Cutting planes from counting electrons and coupling spins: 8 electrons in 7 orbitals of the molecule COC=C=O with its C3–C4 bond stretched to 2.40 Å

The molecule C₃H₄O₂ (SMILES COC=C=O, with its heavy atoms numbered from the left), with its C3–C4 bond stretched from 1.30 to 2.40 Å. Bond lengths in Å: C4–O5 1.16. We keep 8 electrons in 7 localized RHF/6-31G orbitals, and freeze the other 30. Filled in the mean field: 1 = sp(C4), 2 = sp(O5), 3 = π(C4–O5), 4 = p(C3). Empty: 5 = π*′(C4–O5), 6 = π*(C4–O5), 7 = p′(C3).

H = Σ h_pq E_pq + ½ Σ (pq|rs)(E_pq E_rs − δ_qr E_ps), where E_pq = a_p†a_q + b_p†b_q, and a and b annihilate up and down electrons. Our bounds are for this finite model, defined by these rounded integrals, with h_pq = h_qp, (pq|rs) = (qp|rs) = (rs|pq) and all others zero. Repulsion integrals under 3 were replaced by their mean field. All energies are in millihartree.
h11 = −3044, h22 = −3819, h33 = −3501, h44 = −2052, h55 = −2961, h66 = −3000, h77 = −2081, h12 = 35, h13 = −1, h14 = 57, h16 = 6, h17 = 136, h24 = 4, h27 = 30, h35 = 229, h46 = −117, h47 = 84, h57 = −6, h67 = −13
(11|11) = 630, (11|22) = 273, (11|33) = 362, (11|44) = 270, (11|55) = 508, (11|66) = 504, (11|77) = 317, (22|22) = 898, (22|33) = 633, (22|44) = 142, (22|55) = 458, (22|66) = 450, (22|77) = 153, (33|33) = 632, (33|44) = 167, (33|55) = 516, (33|66) = 476, (33|77) = 184, (44|44) = 577, (44|55) = 207, (44|66) = 216, (44|77) = 517, (55|55) = 569, (55|66) = 516, (55|77) = 236, (66|66) = 558, (66|77) = 242, (77|77) = 616
(13|13) = 20, (14|14) = 5, (15|15) = 76, (16|16) = 75, (17|17) = 35, (23|23) = 76, (25|25) = 40, (26|26) = 39, (35|35) = 145, (36|36) = 13, (46|46) = 11, (47|47) = 34, (56|56) = 24, (57|57) = 5, (67|67) = 5
(11|12) = −5, (11|14) = −6, (11|16) = 4, (11|17) = −79, (11|35) = 108, (11|46) = 28, (11|47) = −20, (22|12) = 5, (22|17) = −30, (22|27) = −22, (22|35) = −199, (22|46) = 30, (22|47) = −6, (33|12) = −6, (33|17) = −45, (33|27) = −12, (33|35) = −120, (33|46) = 32, (33|47) = −8, (44|14) = −5, (44|16) = −5, (44|17) = 48, (44|27) = 8, (44|35) = 29, (44|46) = −49, (44|47) = −14, (55|12) = −9, (55|17) = −70, (55|27) = −6, (55|35) = 26, (55|46) = 33, (55|47) = −13, (66|12) = −9, (66|16) = −5, (66|17) = −68, (66|27) = −5, (66|35) = 18, (66|46) = 36, (66|47) = −13, (77|14) = −3, (77|16) = 4, (77|17) = 57, (77|27) = 10, (77|35) = 38, (77|46) = −39, (77|47) = −14
(12|35) = −4, (13|15) = 38, (13|25) = −5, (13|37) = −4, (13|57) = −9, (14|16) = 11, (14|47) = 8, (14|67) = −3, (15|23) = 4, (15|25) = −14, (15|37) = −8, (15|57) = −18, (16|26) = −13, (16|67) = −18, (17|35) = −19, (17|46) = −14, (23|25) = −52, (24|26) = 3, (27|35) = 7, (35|47) = −3, (36|56) = 5, (45|56) = 3, (47|67) = −4

How far can a lower bound on the energy E of the lowest singlet be raised by linear inequalities that can be derived by hand, with no new matrix conditions? The variational 2-RDM (two-electron reduced density matrix) lower bound, or bootstrap, is a semidefinite program. Its unknowns are the one- and two-body moments (expectation values), and it minimizes ⟨H⟩ under conditions that the true state meets. The moments that it finds, the minimizer, need not be those of any state. They can be taken real, and averaged over spin rotations. We start with the sum rules ⟨N⟩ = 8, ⟨E_pq N⟩ = 8⟨E_pq⟩ and ⟨S²⟩ = 0, and with ⟨O†O⟩ ≥ 0 for every O that removes two electrons (the P condition), adds two (Q) or moves one (G). At each step we try several further conditions, and keep the cheapest that gains at least nine tenths as much as the best.

For orbital 1, say, α1 = a1†a1, β1 = b1†b1, α1′ = 1 − α1, n1 = E11, m1 = 2 − n1, S1 is its spin, and z1, s1 and d1 project on zero, single and double occupation. A configuration lists the number of electrons in each orbital. The upper bound comes from a truncated configuration-interaction (CI) trial state, here CISD (up to two electrons moved from 2222000), at −14952.307. Its main configurations, with their weights rounded down, are 2222000 93.9%, 2202200 1.9%, 2220002 1.5%, 1221011 0.73%, 0222020 0.56%, 0222200 0.50%. We build several such states with the help of full CI, which is affordable here, and pick one with a small error. Full CI also guides the search, by showing how much is left to gain. Numbers are computed in floating point unless they are called proved. Proved bounds are rounded outwards. Unproved energies and gains can be off by 1 in their last digit, as we round them so that they add up. Working uses the printed numbers, an expectation value given without working uses the unrounded moments, and a 0 may be a small number rounded.

Step 1. P, Q and G give −14973.478, which leaves a gap of 21.171. We show a few of the moments, rounded, in units of 10⁻³. We mostly pick ones that differ a lot from the trial state's, or that a test below depends on.
moment | meaning | trial state | minimizer
d5 | π*′(C4–O5) doubly occupied | 25 | 38
d6 | π*(C4–O5) doubly occupied | 6 | 21
m4 | holes in p(C3) | 41 | 199
m3n6 | holes in π(C4–O5) times electrons in π*(C4–O5) | 0 | 90
S4·S6 | spin correlation of p(C3) and π*(C4–O5) | −6 | −78
S5·S6 | spin correlation of π*′(C4–O5) and π*(C4–O5) | 0 | 18
E71 | an electron from sp(C4) to p′(C3) | 34 | 140
Against the trial state, the minimizer changes the terms of H that move no electrons by +43.04. Among the others, it saves most on moving an electron from sp(C4) to p′(C3) (−13.46), then a pair from π(C4–O5) to π*′(C4–O5) (−8.02), then an electron from π(C4–O5) to π*′(C4–O5) (−7.53).
With K = n5 + n6 + n7 electrons excited, ⟨K(K − 1)⟩/⟨K⟩ would be 1 for double excitations alone. It is 0.96 in the trial state and 1.92 in the minimizer, whose excitations come in larger bunches.

To find the numbered tests, we scan thousands of simple inequalities at the minimizer, and pick a few that it breaks, favouring short ones with a large estimated gain. For contrast, we sometimes add one that it meets.

(1) W = 2 S4·S6 + S6·S7 vanishes unless π*(C4–O5) has an unpaired electron. If only orbital 4 has one too, W ≥ −3/2, and if only 7 has, W ≥ −¾. If both have, W is ¾ in the quartet and −¾ ± ½√3 in the doublets. So, rounding down, W ≥ −(13/8) s6.
⟨(13/8) s6 + 2 S4·S6 + S6·S7⟩ = (13/8)(85) + 2(−78) + (−27) ≈ −45, which is impossible. The trial state gives 0.3.

(2) The spin of π*(C4–O5) can couple to π*′(C4–O5) only while that holds one electron, and S5·S6 is −¾ in a singlet and ¼ in a triplet. So S5·S6 ≤ ¼ s5.
⟨¼ s5 − S5·S6⟩ = ¼(22) − 18 = −12.5, which is impossible. The trial state gives 0.9.

(3) X = α5 + β6 − α3′ takes integer values, so X(X − 1) ≥ 0.
⟨½X(X − 1)⟩ = ⟨α3′ − α3′α5 − α3′β6 + α5β6⟩ = 37 − 37 − 26 + 12 = −14, which is impossible. The trial state gives 0.2.

A condition's cost is its number of Lagrange multipliers: one for an equation or inequality, and r(r + 1)/2 for each spin block with r rows, which makes 3724 for P, Q and G. Its gain is the rise in the bound when we add it and solve again.
condition | cost | gain
(1) alone | 1 | 1.719
(2) alone | 1 | 0.921
(3) alone | 1 | 2.174
(2) for every choice of orbitals | 42 | 1.794
(3) for every choice of orbitals | 105 | 2.220
(1) for every choice of orbitals | 210 | 2.643
We keep (1) for every choice of orbitals, and the gap falls to 18.528.

Step 2.
moment | meaning | trial state | minimizer
m4 | holes in p(C3) | 41 | 176
n6 | electrons in π*(C4–O5) | 22 | 129
m1m4 | holes in sp(C4) times holes in p(C3) | 8 | 109
m4n7 | holes in p(C3) times electrons in p′(C3) | 72 | 203
E71 | an electron from sp(C4) to p′(C3) | 34 | 131
⟨K(K − 1)⟩/⟨K⟩ is 1.99, against 0.96 in the trial state.

(4) Let F be the part of H on sp(C4), π(C4–O5) and π*′(C4–O5), with the mean field of electrons outside (2 in orbital 2, 2 in orbital 4), which makes h11 = −1963, h33 = −1977, h55 = −1671, h13 = −1, h15 = 0 and h35 = −59.
Diagonalizing it for each number of electrons and spin that can occur there, and rounding down to eighths, shows that F is at least: (0, 0) 0, (1, ½) −1988.125, (2, 0) −3572.625, (2, 1) −3598.375, (3, ½) −4657.625, (3, 3/2) −4466, (4, 0) −5237.125, (4, 1) −4938.25, (5, ½) −5055.375, (6, 0) −4329.
With X = n1 + n3 + n5 − 4 and T = S1 + S3 + S5, it follows that F ≥ L = −5244 − 343 X + 242 X² − 7 T². This is a subsystem constraint.
As plain numbers, the minimizer has ⟨F⟩ = −5177.04, ⟨X⟩ = −0.0767, ⟨X²⟩ = 0.1642 and ⟨T²⟩ = 0.0369, so ⟨F − L⟩ = −5177.04 + 5244 + 343(−0.0767) − 242(0.1642) + 7(0.0369) ≈ 1.17, so it holds. The trial state gives 10.51.

(5) An orbital that is empty or doubly occupied acts as a spin ½ (Anderson's pseudospin), which adding a pair flips. W = ¼[(n1 − 1)(n4 − 1) + (E14² + E41²)] is a product of the pseudospins of sp(C4) and p(C3). It is ¼ or −¾ if neither is singly occupied, and otherwise 0. So W ≤ ¼(1 − s4).
⟨¼(1 − s4) − W⟩ = ⟨¼ m1 + ½ z4 − ¼ m1m4 − ½ E41²⟩ = ¼(92) + ½(28) − ¼(109) − ½(27) = −3.75, which is impossible. The trial state gives 10.9. Mixing in 3.75/14.65 ≈ 26% of the trial state would repair it, so alone it can close at most that much of the gap.

(6) X = m4 − n7, or 2 less the electrons in p(C3) and p′(C3), takes integer values, so X² ≥ X.
⟨X⟩ = ⟨m4 − n7⟩ = 176 − 127 = 49
⟨X²⟩ = ⟨m4 + n7 + 2 z4 + 2 d7 − 2 m4n7⟩ = 176 + 127 + 2(28) + 2(38) − 2(203) = 29
⟨½X(X − 1)⟩ = ½(29) − ½(49) = −10, which is impossible. The trial state gives 3.2. So alone it can close at most 10/13.2 ≈ 76% of the gap.

(7) X = β1′ + α4′ + β4′ − α7 − β7 takes integer values, so X(X − 1) ≥ 0.
⟨½X(X − 1)⟩ = ⟨α7 + β7 + β1′α4′ + β1′β4′ − β1′α7 − β1′β7 + α4′β4′ − α4′α7 − β4′α7 − α4′β7 − β4′β7 + α7β7⟩ = 63 + 63 + 33 + 22 − 25 − 38 + 28 − 48 − 53 − 53 − 48 + 38 = −18, which is impossible. The trial state gives 1.5.

condition | cost | gain
(5) alone | 1 | 0.079
(6) alone | 1 | 0.353
(7) alone | 1 | 1.525
(3) alone | 1 | 0.631
(6) for every choice of orbitals | 21 | 0.353
(5) for every choice of orbitals | 42 | 0.116
(7) for every choice of orbitals | 105 | 1.542
(3) for every choice of orbitals | 105 | 0.631
We keep (7) alone, and the gap falls to 17.003.

Step 3. The unit is now 10⁻⁴.
moment | meaning | trial state | minimizer
d5 | π*′(C4–O5) doubly occupied | 247 | 363
m4 | holes in p(C3) | 415 | 1369
n6 | electrons in π*(C4–O5) | 219 | 1055
n5n6 | electrons in π*′(C4–O5) times electrons in π*(C4–O5) | 0 | 892
E71 | an electron from sp(C4) to p′(C3) | 342 | 1364
⟨K(K − 1)⟩/⟨K⟩ is 2.26, against 0.96 in the trial state.

(8) The spin of sp(C4) can couple to π*′(C4–O5) only while that holds one electron. So S1·S5 ≤ ¼ s5.
⟨¼ s5 − S1·S5⟩ = ¼(98) − 50 = −25.5, which is impossible. The trial state gives 6.3. So alone it can close at most 25.5/31.8 ≈ 80% of the gap.

(9) The spin of π*′(C4–O5) can't pair fully with π(C4–O5), p(C3) and p′(C3) at once. They have spin j ≤ 3/2, and its product with a spin ½ is at least −(j + 1)/2. So S5·(S3 + S4 + S7) ≥ −(5/4) s5.
⟨(5/4) s5 + S3·S5 + S4·S5 + S5·S7⟩ = (5/4)(98) + (−53) + (−53) + (−53) = −36.5, which is impossible. The trial state gives 15.1. So alone it can close at most 36.5/51.6 ≈ 71% of the gap.

(10) W = ¼[(n5 − 1)(n6 − 1) + (E56² + E65²)] is a product of the pseudospins of π*′(C4–O5) and π*(C4–O5). It is ¼ or −¾ if neither is singly occupied, and otherwise 0. So W ≤ ¼(1 − s6).
⟨¼(1 − s6) − W⟩ = ⟨¼ n5 + ½ d6 − ¼ n5n6 − ½ E65²⟩ = ¼(823) + ½(149) − ¼(892) − ½(202) ≈ −44, which is impossible. The trial state gives 95. So alone it can close at most 44/139 ≈ 32% of the gap.

condition | cost | gain
(8) alone | 1 | 0.116
(9) alone | 1 | 0.125
(10) alone | 1 | 0.081
(3) alone | 1 | 0.000
(8) for every choice of orbitals | 42 | 0.257
(10) for every choice of orbitals | 42 | 0.195
(3) for every choice of orbitals | 105 | 0.000
The last addition has cut the gain of (3) from 0.631 to 0.000. We keep (8) for every choice of orbitals, and the gap falls to 16.746.

Step 4.
moment | meaning | trial state | minimizer
m4 | holes in p(C3) | 415 | 1369
m1m3 | holes in sp(C4) times holes in π(C4–O5) | 12 | 851
m1n7 | holes in sp(C4) times electrons in p′(C3) | 110 | 1149
S4·S6 | spin correlation of p(C3) and π*(C4–O5) | −63 | −500
E71 | an electron from sp(C4) to p′(C3) | 342 | 1376
Against the trial state, the minimizer changes the terms of H that move no electrons by +40.83. Among the others, it saves most on moving an electron from sp(C4) to p′(C3) (−11.89), then an electron from π(C4–O5) to π*′(C4–O5) (−8.38), then a pair from π(C4–O5) to π*′(C4–O5) (−7.01).
⟨K(K − 1)⟩/⟨K⟩ is 2.24, against 0.96 in the trial state.

(11) W = ¼[(n1 − 1)(n3 − 1) + (E13² + E31²)] is a product of the pseudospins of sp(C4) and π(C4–O5). It is ¼ or −¾ if neither is singly occupied, and otherwise 0. So W ≤ ¼(1 − s1).
⟨¼(1 − s1) − W⟩ = ⟨¼ m3 + ½ z1 − ¼ m1m3 − ½ E31²⟩ = ¼(718) + ½(251) − ¼(851) − ½(245) ≈ −30, which is impossible. The trial state gives 53. So alone it can close at most 30/83 ≈ 36% of the gap.

(12) X = α6 + α7 − α1′ takes integer values, so X(X − 1) ≥ 0.
⟨½X(X − 1)⟩ = ⟨α1′ − α1′α6 − α1′α7 + α6α7⟩ = 447 − 262 − 376 + 137 = −54, which is impossible. The trial state gives 54. So alone it can close at most 54/108 ≈ 50% of the gap.

(13) Let T = S3 + S4 + S5, the spin of π(C4–O5), p(C3) and π*′(C4–O5), and X = s4 − s3 − s5. If just 4 is singly occupied, X = 1 and a spin is left over, so T² ≥ ¾. Otherwise X ≤ 0. So T² ≥ ¾X.
⟨T² − ¾X⟩ = ⟨(3/2) s3 + (3/2) s5 + 2 S3·S4 + 2 S3·S5 + 2 S4·S5⟩ = (3/2)(157) + (3/2)(103) + 2(−93) + 2(−54) + 2(−32) = 32, so it holds. The trial state gives 63.

condition | cost | gain
(11) alone | 1 | 0.175
(12) alone | 1 | 0.157
(9) alone | 1 | 0.000
(12) for every choice of orbitals | 35 | 0.157
(11) for every choice of orbitals | 42 | 0.225
(10) for every choice of orbitals | 42 | 0.225
(13) for every choice of orbitals | 105 | 0.000
We keep (11) for every choice of orbitals, and the gap falls to 16.521.

Step 5.
moment | meaning | trial state | minimizer
m4 | holes in p(C3) | 415 | 1299
n6 | electrons in π*(C4–O5) | 219 | 981
z1 | sp(C4) empty | 111 | 259
S1·S7 | spin correlation of sp(C4) and p′(C3) | −58 | −236
E71 | an electron from sp(C4) to p′(C3) | 342 | 1355
⟨K(K − 1)⟩/⟨K⟩ is 2.18, against 0.96 in the trial state.

(14) W = 3 S1·S7 − 5 S1·S6 vanishes unless sp(C4) has an unpaired electron. If only orbital 7 has one too, W ≥ −9/4, and if only 6 has, W ≥ −5/4. If both have, W is −½ in the quartet and −3 or 4 in the doublets. So W ≥ −3 s1.
⟨3 s1 + 3 S1·S7 − 5 S1·S6⟩ = 3(335) + 3(−236) − 5(84) = −123, which is impossible. The trial state gives 55. So alone it can close at most 123/178 ≈ 69% of the gap.

A triangle inequality says that the probabilities of an occupation pattern on three spin orbitals and of its opposite have a nonnegative sum.
condition | cost | gain
(14) alone | 1 | 0.195
(12) for every choice of orbitals | 35 | 0.157
(10) for every choice of orbitals | 42 | 0.000
(14) for every choice of orbitals | 210 | 0.195
all triangle inequalities | 728 | 0.161
We keep (14) alone, and the gap falls to 16.326.

Erdahl's T1 condition is ⟨O†O + OO†⟩ ≥ 0 for any sum O of products of three annihilators. The three-body terms cancel. T2 is like T1, but for products of a creator followed by two annihilators. T2′ extends T2 by letting each of its two squares add its own single annihilators, on any of the same orbitals, to O.
These five additions cost 296, and close 23% of the gap. Leaving out each addition in turn would lose 0.368, 1.980, 0.342, 0.237 and 0.195. For comparison, P, Q and G would leave 7.819 with all of T1 at a cost of 6958, or 3.428 with all of T2′ at a cost of 74781. On top of all of T2′, our inequalities would add next to nothing.

For the conditions that we kept, the Lagrange multipliers write H as a constant plus terms with nonnegative expectation values (a sum-of-squares certificate, too long to print). Rounding them and the trial state, checking in exact arithmetic and rounding the result outwards proves −14968.634 ≤ E ≤ −14952.307.
Evaluating the certificate in the trial state shows where the remaining gap is, rounded so as to add up: 2.754 in P, 4.476 in Q, 7.630 in G, 0.017 in (1) for every choice of orbitals, 0.301 in (7), 0.119 in (8) for every choice of orbitals, 0.907 in (11) for every choice of orbitals and 0.122 in (14). Full CI gives −14955.153, so 2.846 of the gap is the trial state's own error.